The fourth gap of the optical superlattice −6 cos 2x + 4 cos 6x

An atom on the infinite line has H = −d²/dx² + V with V = −6 cos 2x + 4 cos 6x, of period π, in recoil units. Bound the gap between bands 4 and 5.

Bounds are rounded outwards (lower ones down, upper ones up). Percentages, and bounds on the gap for this V, come from the printed numbers.

V is even, so by Floquet theory gap n lies between the levels aₙ and bₙ that grow out of cos nx and sin nx. Here they are a₄ and b₄, of period π. Subdividing the period proves V ≥ v = −7.35, against −10 from the amplitudes alone.

a₄ is the third level among 1, cos 2x, cos 4x, …, where
V × 1 = −6 cos 2x + 4 cos 6x
V cos 2x = −3 − cos 4x + 2 cos 8x
V cos 4x = −cos 2x − 3 cos 6x + 2 cos 10x
V cos 6x = 2 − 3 cos 4x − 3 cos 8x + 2 cos 12x
Twice the mean of f(H − E)g, for f and g up to cos 6x, is the matrix

  [−2E, −6, 0, 4]
  [−6, 4 − E, −1, 0]
  [0, −1, 16 − E, −3]
  [4, 0, −3, 36 − E]

At E = 15.69 its pivots in Gaussian elimination (exact in sign) are −31.4, −10.5, 0.405 and −0.293. As three are negative, min–max gives a₄ < 15.69. On the omitted waves H − E ≥ q² + v − E, where q ≥ 8 is the wave number. So the Schur complement is at least the matrix minus Σ uuᵀ/(q² + v − E), with u each wave's column of couplings. For the lower bound take E = 15.62:

omitted | u | denominator
cos 8x | (0, 2, 0, −3) | 64 − 7.35 − 15.62 = 41.03
cos 10x | (0, 0, 2, 0) | 100 − 7.35 − 15.62 = 77.03
cos 12x | (0, 0, 0, 2) | 144 − 7.35 − 15.62 = 121.03

The entries that change are
(2, 2): −11.62 − 4/41.03 ≈ −11.71749
(2, 4): 0 + 6/41.03 ≈ 0.14623
(3, 3): 0.38 − 4/77.03 ≈ 0.32807
(4, 4): 20.38 − 9/41.03 − 4/121.03 ≈ 20.12760

The pivots become −31.2, −10.6, 0.423 and 0.213. As only two are negative, a₄ ≥ 15.62.

b₄ is the second level among sin 2x, sin 4x, sin 6x, …, where
V sin 2x = −5 sin 4x + 2 sin 8x
V sin 4x = −5 sin 2x − 3 sin 6x + 2 sin 10x
V sin 6x = −3 sin 4x − 3 sin 8x + 2 sin 12x
V sin 8x = 2 sin 2x − 3 sin 6x − 3 sin 10x + 2 sin 14x
Up to sin 8x the matrix is

  [4 − E, −5, 0, 2]
  [−5, 16 − E, −3, 0]
  [0, −3, 36 − E, −3]
  [2, 0, −3, 64 − E]

At E = 17.36 its pivots are −13.4, 0.511, 1.04 and −6.88. As two are negative, b₄ < 17.36. For the lower bound take E = 17.31:

omitted | u | denominator
sin 10x | (0, 2, 0, −3) | 100 − 7.35 − 17.31 = 75.34
sin 12x | (0, 0, 2, 0) | 144 − 7.35 − 17.31 = 119.34
sin 14x | (0, 0, 0, 2) | 196 − 7.35 − 17.31 = 171.34

The entries that change are
(2, 2): −1.31 − 4/75.34 ≈ −1.363093
(2, 4): 0 + 6/75.34 ≈ 0.079639
(3, 3): 18.69 − 4/119.34 ≈ 18.656482
(4, 4): 46.69 − 9/75.34 − 4/171.34 ≈ 46.547196

The pivots become −13.3, 0.515, 1.19 and 5.74. As only one is negative, b₄ ≥ 17.31.

So 1.62 ≤ b₄ − a₄ ≤ 1.74. With other numbers of waves in each sector:

waves | a₄ | b₄ | uncertainty/gap | time
3 | [15.42, 16.10] | [17.304, 17.385] | 45% | 2 ms
4 | [15.624, 15.685] | [17.313, 17.357] | 6.2% | 2 ms
5 | [15.627, 15.677] | [17.3168, 17.3181] | 3.0% | 2 ms
6 | [15.6313, 15.6324] | [17.316916, 17.316943] | 0.067% | 2 ms
7 | [15.631389, 15.631405] | [17.3169172, 17.3169252] | 0.0014% | 2 ms
8 | [15.6313903, 15.6313994] | [17.31691746, 17.31691760] | 0.00055% | 2 ms

The gap therefore lies in [1.68551806, 1.68552730].

Perturbatively, a₄ − b₄ is about twice the amplitude for scattering from wave number −4 to 4. Keeping only forward steps:
−4 → −2 → 0 → 2 → 4: (−3)×(−3)×(−3)×(−3)/(12×16×12) ≈ 0.0352
−4 → −2 → 4: (−3)×2/12 ≈ −0.500
−4 → 2 → 4: 2×(−3)/12 ≈ −0.500
Twice their sum is about −1.93, which is 1.15 times the true value.

Changing one amplitude:

amplitude of cos 6x | a₄ − b₄
−4 | [1.81, 1.82]
0 | [0.0660, 0.0661]
2 | [−0.836, −0.835]
4 | [−1.69, −1.68]
8 | [−3.07, −3.06]
12 | [−3.96, −3.95]

The change of sign proves that gap 4 closes for some amplitude between 0 and 2.